Sturmian bounds for H₆⁵⁺ as a piece of the simple cubic lattice

Nuclei 1–6, each of charge 1, are fixed at (0,0,1), (1,0,1), (1,1,1), (2,1,0), (2,1,1) and (3,1,1). An electron in ℝ³, at distances r₁, …, r₆ from them, has H = −½Δ − 1/r₁ − … − 1/r₆ in atomic units. We enclose its ground energy E.

Bounds are rounded outwards (lower ones down, upper ones up), and the ratios Mv/v up for E's lower bound and down for its upper one. Gaps and percentages of −E come from the printed bounds.

The point group is C₁, and no two sites are equivalent. The table gives the distances Rᵢⱼ, the potential of the other charges Zⱼ, and ⟨H⟩ (rounded up) in each nucleus's own 1s orbital. Distances, overlaps and matrices are shown rounded, but used unrounded.
site | to 1 | to 2 | to 3 | to 4 | to 5 | to 6 | Σ Zⱼ/Rᵢⱼ | 1s energy
1 | 0 | 1 | 1.41 | 2.45 | 2.24 | 3.16 | 2.88 | −2.97
2 | 1 | 0 | 1 | 1.73 | 1.41 | 2.24 | 3.73 | −3.52
3 | 1.41 | 1 | 0 | 1.41 | 1 | 2 | 3.91 | −3.64
4 | 2.45 | 1.73 | 1.41 | 0 | 1 | 1.41 | 3.40 | −3.36
5 | 2.24 | 1.41 | 1 | 1 | 0 | 1 | 4.15 | −3.72
6 | 3.16 | 2.24 | 2 | 1.41 | 1 | 0 | 2.97 | −3.05
Site 5 gives E ≤ −3.72, and merging all 6 units of charge gives E ≥ −18.

In the inner product of −½Δ + k²/2, k/rᵢ = Σₙ Pᵢₙ/n, where Pᵢₙ projects on the n² Sturmians of shell n about site i (hydrogen orbitals, all with exponent k). So H ≥ −k²/2 exactly when K = Σ ZᵢPᵢₙ/n is at most k (Birman–Schwinger). Past shell N, replacing 1/n by 1/(N+1) raises K and gives a lower bound on E, while replacing it by 0 gives an upper bound. As Σₙ Pᵢₙ = 1, either leaves a finite matrix.

For N = 1, K ≤ 3 + ½Σ ZᵢPᵢ₁, and that sum's nonzero eigenvalues are those of Mᵢⱼ = S(Rᵢⱼ)Zⱼ, with the overlap S(R) = (1+kR)e^(−kR). For a positive v, the top one lies between the least and greatest (Mv)ᵢ/vᵢ (Collatz–Wielandt). At k = 3.7, S(1) = 0.116, S(1.41) = 0.033, S(1.73) = 0.012, S(2) = 0.0051, S(2.24) = 0.0024, S(2.45) = 0.0012 and the rest are under 0.0005. Here are M and a v:
M | 1 | 2 | 3 | 4 | 5 | 6 | v | Mv/v
1 | 1 | 0.116 | 0.033 | 0.001 | 0.002 | <0.001 | 1 | 1.154
2 | 0.116 | 1 | 0.116 | 0.012 | 0.033 | 0.002 | 1 | 1.281
3 | 0.033 | 0.116 | 1 | 0.033 | 0.116 | 0.005 | 1 | 1.305
4 | 0.001 | 0.012 | 0.033 | 1 | 0.116 | 0.033 | 1 | 1.197
5 | 0.002 | 0.033 | 0.116 | 0.116 | 1 | 0.116 | 1 | 1.385
6 | <0.001 | 0.002 | 0.005 | 0.033 | 0.116 | 1 | 1 | 1.158
So K ≤ 3 + 1.385/2 ≤ 3.7, and E ≥ −6.845.
For the upper bound, K ≥ Σ ZᵢPᵢ₁. At k = 2.05, S(1) = 0.393, S(1.41) = 0.215, S(1.73) = 0.131, S(2) = 0.085, S(2.24) = 0.057, S(2.45) = 0.040 and S(3.16) = 0.011. Here are M and a v:
M | 1 | 2 | 3 | 4 | 5 | 6 | v | Mv/v
1 | 1 | 0.393 | 0.215 | 0.040 | 0.057 | 0.011 | 3 | 2.279
2 | 0.393 | 1 | 0.393 | 0.131 | 0.215 | 0.057 | 5 | 2.140
3 | 0.215 | 0.393 | 1 | 0.215 | 0.393 | 0.085 | 6 | 2.062
4 | 0.040 | 0.131 | 0.215 | 1 | 0.393 | 0.215 | 5 | 2.055
5 | 0.057 | 0.215 | 0.393 | 0.393 | 1 | 0.393 | 6 | 2.189
6 | 0.011 | 0.057 | 0.085 | 0.215 | 0.393 | 1 | 4 | 2.064
So K reaches 2.055 ≥ 2.05, and E ≤ −2.10125.

More shells, with k tuned, give these bounds in interval arithmetic.
N | functions | tail 6/(N+1) | lower | upper | gap/(−E) | time
1 | 6 | 3 | −6.63 | −2.17 | 99% | 60 ms
2 | 30 | 2 | −4.92 | −3.35 | 35% | 40 ms
3 | 84 | 3/2 | −4.63 | −4.08 | 12% | 70 ms
4 | 180 | 6/5 | −4.57 | −4.38 | 4.2% | 0.1 s
6 | 546 | 6/7 | −4.537 | −4.504 | 0.73% | 0.6 s
8 | 1224 | 2/3 | −4.532 | −4.519 | 0.29% | 3.1 s
9 | 1710 | 3/5 | −4.5301 | −4.5215 | 0.19% | 4.8 s
From N = 6 to 9 the gap falls like N^−3.3. The upper bound passes site 5's −3.72 by N = 3. An uncertified Ritz calculation in 294 Gaussians gives −4.5270.

A cut only misprices the weight beyond it. Here, uncertified, are the N = 9 trial state's weights ⟨Pᵢₙ⟩ in percent, the Gaussians' ⟨1/rᵢ⟩ = −∂E/∂Zᵢ, and the same derivative of the N = 2 lower bound.
site | n=1 | 2 | 3 | 4 | 5 | n>5 | ⟨1/rᵢ⟩ | at N=2
1 | 4.1 | 15.2 | 29.3 | 27.6 | 14.2 | 9.6 | 0.629 | 0.900
2 | 21.9 | 35.4 | 28.8 | 10.1 | 1.9 | 1.9 | 1.01 | 1.21
3 | 35.2 | 42.0 | 17.8 | 3.3 | 0.8 | 0.9 | 1.22 | 1.40
4 | 17.0 | 36.5 | 32.6 | 9.6 | 2.3 | 2.0 | 0.952 | 1.14
5 | 41.3 | 38.6 | 15.3 | 3.0 | 0.9 | 0.9 | 1.29 | 1.51
6 | 6.4 | 21.2 | 34.1 | 24.0 | 8.6 | 5.7 | 0.712 | 0.959
So ⟨−½Δ⟩ ≈ −4.527 + 0.629 + 1.01 + 1.22 + 0.952 + 1.29 + 0.712 ≈ 1.3. Cutting only some sites from 6 shells to 2 drops the lower bound from −4.537 to −4.674 for {1} (3.0% of −E), −4.634 for {6} (2.1%), −4.572 for {2} (0.77%), −4.572 for {4} (0.77%), −4.551 for {3} (0.31%) and −4.551 for {5} (0.31%).

Taking one nucleus away, with the others fixed, releases its repulsion less the rise in E:
removed | N | new E | repulsion lost | net energy released
1 | 8 | [−3.9647, −3.9568] | [2.8787, 2.8788] | [2.305, 2.322]
2 | 8 | [−3.682, −3.669] | [3.7316, 3.7317] | [2.870, 2.893]
3 | 8 | [−3.498, −3.485] | [3.9142, 3.9143] | [2.869, 2.891]
4 | 10 | [−3.7049, −3.6990] | [3.3998, 3.3999] | [2.568, 2.584]
5 | 8 | [−3.479, −3.467] | [4.1543, 4.1544] | [3.091, 3.112]
6 | 8 | [−3.8987, −3.8901] | [2.9705, 2.9706] | [2.330, 2.348]
Losing nucleus 5 provably releases most among these.